Weighted clusters for the spin-1/2 J–Q model on the kagome lattice with bonds across the hexagons, J = (0.5, 1), Q = 5

Spins 1/2 sit on the infinite kagome lattice with bonds across the hexagons. Its 2D cell has three sites (A1 to A3), and A2(0,1) is A2 shifted by (0,1) cells. Each cell's nine bonds form two symmetry classes:
class 1, J₁ = 0.5: A1–A2, A1–A2(0,1), A1–A3, A1–A3(−1,1), A2–A3, A2–A3(−1,0) (making a connected net)
class 2, J₂ = 1: A1–A1(1,0), A2–A2(1,−1), A3–A3(0,1) (diameters of the hexagons, making chains)
H = Σ J Sᵢ·Sⱼ − Q Σ R counts each bond once, with Q = 5 and ħ = 1. Each cell has a term R on the rings A1–A1(1,0)–A2(1,0)–A3, A1–A1(1,0)–A3(0,1)–A2(0,1), A1–A2–A2(−1,1)–A3(−1,1), A1–A2–A3(−1,0)–A3(−1,1), A1–A2(0,1)–A2(1,0)–A3 and A1–A2(0,1)–A3(0,1)–A3. On a ring 1–2–3–4, R = Π₁₂Π₃₄ + Π₁₄Π₂₃, with the singlet projector Πᵢⱼ = 1/4 − Sᵢ·Sⱼ. Bound the ground-state energy per site, e.

Bounds are rounded outwards (lower ones down, upper ones up). Unless stated otherwise, gaps and percentages come from the printed numbers.

Let c₁, c₂ be the means of ⟨S·S⟩ over each class and r that of ⟨R⟩ over the rings. Then e = c₁ + c₂ − 10r. One bond has S·S = −3/4, 1/4 at total spin 0, 1, with levels −0.375, 0.125 in class 1; −0.75, 0.25 in class 2. R lies between 0 and 3/2. Term by term, e ≥ −2 × 0.375 − 0.75 − 2 × 7.5 = −16.5000.

Any state bounds e from above. These repeat a unit along the given cell vectors, perhaps with commuting or disjoint gates on top, so that interval arithmetic can evaluate them on the infinite lattice.
optimized unit | repeated by | e ≤
twelve unentangled spins | (2,0) (0,2) | −3.6562
one 12-site cluster | (2,0) (0,2) | −4.7963
one 12-site cluster joined by three 4-site gates | (2,0) (0,2) | −5.0142

For Anderson's cluster bound, spread one cell's total couplings, 3 for c₁, 3 for c₂ and −30 for r, over the matching terms in a cluster, to make an operator W. Averaged over its symmetry copies, ⟨W⟩ = 3e in the ground state, so e ≥ λ/3 for its lowest eigenvalue λ. The weights can be tuned, and other terms added with weights that cancel over equivalent places, since neither changes that average. These are six of 47 clusters tried with tuned weights, each the best trade-off of bound and simplicity in its size range, except IV, picked as a weaker contrast:
I, a class-2 bond with four of its ten neighbours: A1, A1(1,0), A2(0,1), A2(1,0), A3, A2
II, A1 with five of its six neighbours and two further sites: A1, A2, A3, A2(0,1), A3(−1,1), A1(−1,0), A2(−1,1), A3(−1,0)
III, A1 with its six neighbours and four further sites: A1, A1(1,0), A1(−1,0), A2, A3, A2(0,1), A3(−1,1), A2(1,0), A3(−1,0), A3(0,1), A2(−1,1)
IV, a square with eight of its twelve neighbours: A1, A3, A3(0,1), A1(1,0), A2(1,0), A2(0,1), A2, A2(1,1), A1(0,1), A3(1,0), A1(1,−1), A3(−1,1)
V, a class-1 triangle with ten of its twelve neighbours: A1, A2, A3, A2(1,0), A2(0,1), A1(1,−1), A3(−1,1), A1(0,−1), A3(−1,0), A2(1,−1), A2(−1,1), A1(−1,0), A3(0,−1)
VI, A1 with its six neighbours and eight further sites: A1, A1(1,0), A1(−1,0), A2, A3, A2(0,1), A3(−1,1), A2(1,0), A3(−1,0), A3(0,1), A2(−1,1), A2(−1,0), A3(1,0), A2(1,1), A3(−2,1)

The table has certified lower bounds on e, with the number of free weights in brackets. The gap is from a row's best bound to the best trial state's energy, relative to 3.7642, that state's depth below the infinite-temperature energy −1.25.
cluster | sites | bonds by class | equal weights | tuned weights | added pair terms | added four-site terms | gap | seconds
I | 6 | 6+2 | −11.8706 | −7.7994 (7) | −7.5663 (11) | −7.3660 (24) | 62% | 0.2
II | 8 | 10+3 | −11.2030 | −7.0181 (7) | −6.9816 (13) | −6.5988 (63) | 42% | 0.4
III | 11 | 14+6 | −9.6957 | −6.4648 (6) | −6.4236 (11) | −6.2170 (58) | 32% | 2
IV | 12 | 18+3 | −11.0792 | −6.7891 (1) | −6.7888 (2) | −6.4912 (5) | 39% | 0.9
V | 13 | 18+7 | −9.1322 | −6.3060 (18) | −6.2714 (39) | not run | 33% | 5
VI | 15 | 22+6 | −9.5757 | −6.3946 (8) | −6.2933 (19) | not run | 34% | 14
On III, tuned weights close 69% of the gap from −9.6957, added pair terms 0.88% and added four-site terms 4.4%. The 11 sites of III beat the 12 of IV by 0.2742.

Number the sites of VI from 1 to 15. Each row's terms share its weight evenly.
for | terms | equal weight | mean in a ground state of that W | tuned weight
c₁ | 1–4, 1–5, 1–6, 1–7 | 6/11 | −0.322 | 0.6
c₁ | 2–8, 2–10, 3–9, 3–11 | 6/11 | −0.470 | −0.34
c₁ | 2–13, 2–14, 3–12, 3–15 | 6/11 | −0.091 | 4.88
c₁ | 4–5, 6–7 | 3/11 | 0.135 | 8.12
c₁ | 4–9, 5–8, 6–10, 7–11 | 6/11 | −0.436 | −14.1
c₁ | 8–13, 9–12, 10–14, 11–15 | 6/11 | 0.085 | 3.84
c₂ | 1–2, 1–3 | 1 | −0.200 | 5.47
c₂ | 4–11, 5–10, 6–8, 7–9 | 2 | −0.297 | −2.47
r | 1–2–8–5, 1–2–10–6, 3–1–4–9, 3–1–7–11 | −10 | 0.835 | −12.49
r | 1–4–9–7, 1–4–11–7, 1–6–8–5, 1–6–10–5 | −10 | 0.821 | −16.07
r | 2–8–5–10, 2–8–6–10, 3–11–4–9, 3–11–7–9 | −10 | 1.074 | −1.44
Equal weights let r be 0.821 on 1–4–9–7 but 1.074 on the equivalent 2–8–5–10. Tuning gives these two terms the weights −4.0 and −0.36, and both means become 0.593 in a mixture of the tuned W's lowest states. For total Sᶻ = 1/2, 3/2, 5/2, 7/2, 9/2, W's lowest levels are −19.1843, −19.1843, −18.8645, −18.1083, −15.5099, and no other sector goes below the least of them. With these rounded weights, interval Cholesky factorization proves W ≥ −19.1844, so e ≥ −6.3948. The table's −6.3946 comes from a separate certificate, with the weights tuned to seven decimals.

That optimum still tells apart operators that the lattice makes equivalent. Added terms equalize the sets (a), (b) and (c) in turn, each the best of up to four tried, using eight of the eleven further free weights.
set | added terms | mean just before its turn | weight
(a) | S·S on 4–13, 5–12, 6–15, 7–14 | −0.129 | −1.24
(a) | S·S on 8–9, 10–11 | 0.069 | 1.24
(b) | S·S on 4–6, 5–7 | 0.006 | 1.59
(b) | S·S on 4–8, 5–9, 6–11, 7–10 | 0.034 | 1.64
(b) | S·S on 4–12, 5–13, 6–14, 7–15 | −0.036 | −1.8
(b) | S·S on 8–14, 9–15, 10–13, 11–12 | −0.017 | −1.43
(c) | S·S on 1–8, 1–9, 1–10, 1–11 | 0.100 | −1.69
(c) | S·S on 2–5, 2–6, 3–4, 3–7 | 0.127 | 0.6
(c) | S·S on 4–7, 5–6 | 0.126 | 1.17
(c) | S·S on 8–10, 9–11 | 0.124 | 0.04
(c) | S·S on 12–15, 13–14 | 0.031 | −0.12
The eleven earlier weights are now 3.68, −3.74, 4.52, 8.3, −13.36, 3.6, 6.06, −3.06, −11.89, −15.21, −2.9. With this rounding, W ≥ −18.8913, so e ≥ −6.2971, a gain of 0.0977. With unrounded weights, the three steps bring 63%, 27% and 10% of the gain. The table's −6.2933 comes from a separate certificate, with all 19 free weights tuned to seven decimals.

The best lower bound is the table's entry for III with added four-site terms, whose certificate isn't printed. So −6.2170 ≤ e ≤ −5.0142, which is 1.3580 to 2.5608 below the unentangled state's −3.6562. Diagonalizing 18 sites with periods (3,−3) (1,1) gives an uncertified −5.3039.
uncertified mean | optimum of cluster III | best trial state | difference × coefficient in e
c₁ | −0.1994 | −0.1775 | 0.0219
c₂ | −0.2388 | −0.2306 | 0.0082
r | 0.5779 | 0.4606 | 1.1730
The last column adds up to 1.2031, which differs from cluster III's gap of 1.2028 owing to rounding.

Retuning cluster V, without added terms, at other values of Q gives these bounds, beside its uncertified means:
Q | e ≥ | c₁ | c₂ | r
2 | −2.8251 | −0.19 | −0.33 | 0.58
3 | −3.9812 | −0.20 | −0.31 | 0.58
4 | −5.1423 | −0.20 | −0.29 | 0.58
6 | −7.4711 | −0.20 | −0.28 | 0.58
7 | −8.6370 | −0.20 | −0.28 | 0.58
9 | −10.9704 | −0.20 | −0.27 | 0.58
Used as a trial state at another Q, the original ground state has energy e + (−2r)(Q − 5), which can't be below that row's bound. Since e ≤ −5.0142, Q = 9 gives r ≤ (−10.9704 + 5.0142)/(−8) ≤ 0.745 and Q = 2 gives r ≥ (−2.8251 + 5.0142)/6 ≥ 0.364.